Rydberg blockade on a king's graph with vacancies (13 atoms), at detuning Δ = −1

13 atoms sit on a square grid of spacing 1 (dots are empty):
  1  2  3  4  .
  5  6  7  8  9
 10  . 11 12 13
A radius of 1.6 blockades 30 pairs. No such pair may be doubly excited. In units of half the Rabi frequency, H = −Σ σˣᵢ − Δk on the allowed configurations, where k counts excited atoms and Δ = −1. Bound the lowest energy E₀.

Bounds, including those on Hψ/ψ, ⟨k⟩ and the cliques' levels, are rounded outwards (lower ones down, upper ones up). Widths come from the printed bounds.

Keeping the blockade only inside the cliques {1,2,5,6}, {3,4,7}, {8,9,12,13}, {10}, {11} enlarges the space, which can only lower the energy. Each clique is then a superatom whose drive grows as √size, with lowest level −(−1 + √(1 + 4×4))/2 > −1.562, −(−1 + √(1 + 4×3))/2 > −1.303 and −(−1 + √(1 + 4×1))/2 > −0.619, so E₀ ≥ −2×1.562 − 1.303 − 2×0.619 = −5.665.

Off-diagonal elements are ≤ 0, so E₀ ≥ min Hψ/ψ for any ψ > 0 (Barta). The N(k) configurations with k excitations leave at most F(k) atoms free to be excited. Take ψ = 0.46ᵏ. Then Hψ/ψ (last column) is lowest for an excited set that leaves the most free:
k | N | such a set | its free atoms | F | −k/0.46 + k − 0.46F ≥
0 | 1 | {} | {1…13} | 13 | −5.98
1 | 13 | {10} | {1,2,3,4,7,8,9,11,12,13} | 10 | −5.78
2 | 48 | {1,10} | {3,4,7,8,9,11,12,13} | 8 | −6.03
3 | 57 | {1,3,10} | {9,11,12,13} | 4 | −5.37
4 | 26 | {1,3,10,11} | {9,13} | 2 | −5.62
5 | 4 | {1,3,9,10,11} | {} | 0 | −5.87
So this ψ gives E₀ ≥ −6.03. From above, ψ = 0.4ᵏ weights the rows by N×0.16ᵏ ≈ 1, 2.08, 1.23, 0.233, 0.0170, 0.000419. The unrounded weights give ⟨k⟩ ≥ 1.164, so E₀ ≤ −(−1 + 2/0.4)⟨k⟩ ≤ −4.65.

Now let ψ be any function of k. Barta gives E₀ ≥ −5.81 if every ratio r(k) = ψ(k+1)/ψ(k) has F(k)r(k) ≤ 5.81 + k − k/r(k−1). Rounding each down:
  r(0) = 5.81/13 → 0.4469
  r(1) = (5.81 + 1 − 1/0.4469)/10 → 0.4572
  r(2) = (5.81 + 2 − 2/0.4572)/8 → 0.4294
  r(3) = (5.81 + 3 − 3/0.4294)/4 → 0.4558
  r(4) = (5.81 + 4 − 4/0.4558)/2 → 0.5171
and finally 5.81 + 5 − 5/0.5171 ≈ 1.1 ≥ 0. This is a tridiagonal eigenproblem with squared off-diagonals (k+1)F(k) = 13, 20, 24, 16, 10. Rayleigh's upper bound replaces F(k) by its mean (k+1)N(k+1)/N(k), giving 13, 2²×48/13 ≈ 14.8, 3²×57/48 ≈ 10.7, 4²×26/57 ≈ 7.30, 5²×4/26 ≈ 3.85.

Or each excited atom brings its own factor:
atoms | neighbours | factor | true occupation ≈
10 | 10: {5,6} | 0.6 | 0.19
1 | 1: {2,5,6} | 0.43 | 0.14
13 | 13: {8,9,12} | 0.45 | 0.14
4 | 4: {3,7,8,9} | 0.46 | 0.11
5 | 5: {1,2,6,10} | 0.33 | 0.07
9 | 9: {4,8,12,13} | 0.45 | 0.09
11 | 11: {6,7,8,12} | 0.55 | 0.15
2 | 2: {1,3,5,6,7} | 0.41 | 0.08
3 | 3: {2,4,6,7,8} | 0.44 | 0.10
12 | 12: {7,8,9,11,13} | 0.33 | 0.06
6 | 6: {1,2,3,5,7,10,11} | 0.32 | 0.03
7 | 7: {2,3,4,6,8,11,12} | 0.32 | 0.04
8 | 8: {3,4,7,9,11,12,13} | 0.24 | 0.03
Of the 149 configurations, none is worse than the first of these three:
  {5,7,13} excited, none free: 3 − 1/0.33 − 1/0.32 − 1/0.45 ≥ −5.378
  {5,7,9} excited, none free: 3 − 1/0.33 − 1/0.32 − 1/0.45 ≥ −5.378
  {3,5,11,13} excited, none free: 4 − 1/0.44 − 1/0.33 − 1/0.55 − 1/0.45 ≥ −5.344
So E₀ ≥ −5.378, against −6.03 with one factor.

Barta's and Rayleigh's bounds, each optimized separately, with parameters counted after symmetry and widths relative to the 4.7794 that driving provably gains:
  ψ(k), from the two tridiagonal eigenvalues (5 parameters): [−5.8060, −4.6752], 24%
  a factor per excited atom (13 parameters): [−5.3274, −4.7711], 12%
  × a function of k (17 parameters): [−5.0218, −4.7750], 5.2%
  × a factor per free atom (27 parameters, 0.1 s): [−4.8112, −4.7792], 0.67%
  × pair factors at distance 2 in the blockade graph (49 parameters, 0.1 s): [−4.7891, −4.7794], 0.20%
  eigenvector (all 149 configurations): [−4.7795, −4.7794]

Elsewhere ψ(k) gives [−2.82, −2.56] at Δ = −4, [−7.79, −6.05] at Δ = 0, [−13.87, −11.85] at Δ = 2 and [−100.50, −100.19] at Δ = 20. For large Δ the ends approach −5Δ − 10/Δ and −5Δ − 3.85/Δ.